A spin-3 Bose gas with collision energies 0, 1, 3, 1: bounds for all particle numbers

N bosons of spin f = 3 share one spatial mode, so each has 7 states. With n_F the number of pairs of total spin F = 0, 2, 4, 6,
H = n₂ + 3 n₄ + n₆.
Bound the ground-state energy E_N for every N, and the energy per pair e = lim 2E_N/N².

Bounds are rounded outwards (lower ones down, upper ones up). Gaps and percentages come from the printed numbers.

The energy per pair is linear in the fractions x_F of pairs with each F, and any condensate bounds it from above. In one Zeeman state the x_F are squared Clebsch–Gordan coefficients, and the energies are about 1 for |3⟩, 1.909 for |2⟩, 1.519 for |1⟩ and 1.325 for |0⟩. The lowest has x = (0, 0, 0, 1). Among all superpositions of two Zeeman states, the following have the two lowest interior minima. The state √p |3⟩ + √(1 − p) |−3⟩ has p² + (1 − p)² + (146/77) p(1 − p), which is 75/77 ≤ 0.975 at p = 1/2. The state √p |1⟩ + √(1 − p) |−1⟩ has (117/77) p² + (117/77) (1 − p)² + (114/77) p(1 − p), which is 87/77 ≤ 1.130 at p = 1/2. A search over all 7 amplitudes finds nothing below the best of these, so e ≤ 0.975, with x ≈ (0.143, 0.298, 0.058, 0.501).

For k = 1, …, 6, the rank-k multipole's square, N + 2 Σ R_k(F) n_F with the 6j symbol R_k(F) = 7{3 3 F; 3 3 k}, isn't negative. So G_k = Σ R_k(F) x_F ≥ −1/(N − 1), which tends to 0. Minimizing over the x_F under such conditions bounds e from below. Start from e ≥ 0 at x₀ = 1, and each time impose the violated one that gains most.
1. G₃ = (−6 x₀ + x₂ + x₄ + x₆)/6 is −1 there. Imposing G₃ ≥ 0 gives e ≥ 0.857, at x₀ = 1/7 and x₂ = 6/7. In its place, G₅ (which was −1.0) would give 0.705 and G₁ (which was −1.0) would give 0.571.
2. G₁ = (−12 x₀ − 9 x₂ − 2 x₄ + 9 x₆)/12 is −11/14 there. Imposing G₁ ≥ 0 gains nothing, but moves the minimum to x₀ = 1/7, x₂ = 1/3 and x₆ = 11/21.
All 6 now hold. As Σ x_F = 1,
x₂ + 3 x₄ + x₆ = 6/7 + (6/7) G₃ + 2 x₄,
so for every N, (6/7) N(N − 1) − (6/7) N ≤ 2E_N ≤ (75/77) N(N − 1).

Unrounded, the best condensate has G₁ = 0, G₂ ≈ 0.42, G₃ = 0, G₄ ≈ 0.045, G₅ = 0, G₆ ≈ 0.27. With its energy rounded up to 0.975, the excess of 0.118 over 0.857 comes from the certificate's terms (multiplier times value in the unrounded state), led by 2·0.0584 for x₄ (99%). The other 1% is rounding.

Any q of the bosons have at least the q-particle ground energy, so that energy per pair also bounds e. It can be taken for the plain H, or after subtracting the best multiples of the G_k.
q | levels | e ≥, plain | e ≥, with G_k | gap | time
2 | 4 | 0.000 | 0.857 | 19% | <1 ms
3 | 8 | 0.659 | 0.888 | 14% | 70 ms
4 | 18 | 0.659 | 0.902 | 12% | 0.1 s
6 | 58 | 0.790 | 0.921 | 8.5% | 0.2 s
8 | 151 | 0.845 | 0.937 | 6.0% | 0.2 s
12 | 676 | 0.893 | 0.947 | 4.4% | 1 s
Gaps are shares of 45/28 − 0.975, the gain over the mean pair energy. So 0.947 ≤ e ≤ 0.975, with the lower bound from the row q = 12, whose own certificate isn't printed. With the energy capped at that upper bound, the linear program proves that the optimal condensate has 0.025 ≤ x₀ and a spin per boson, √(12 G₁), of at most 2.78.

At finite N, the bounds on E_N are:
N | ≥ (same certificate) | ≥ (linear program at this N) | ≤ (diagonalization) | ≤ (condensate)
8 | 20.5 | 20.5 | 23.7 | 27.3
9 | 27.0 | 27.0 | 31.5 | 35.1
12 | 51.4 | 51.4 | 59.0 | 64.3
16 | 96.0 | 96.0 | 109.9 | 116.9
24 | 226.2 | 226.2 | 258.3 | 268.9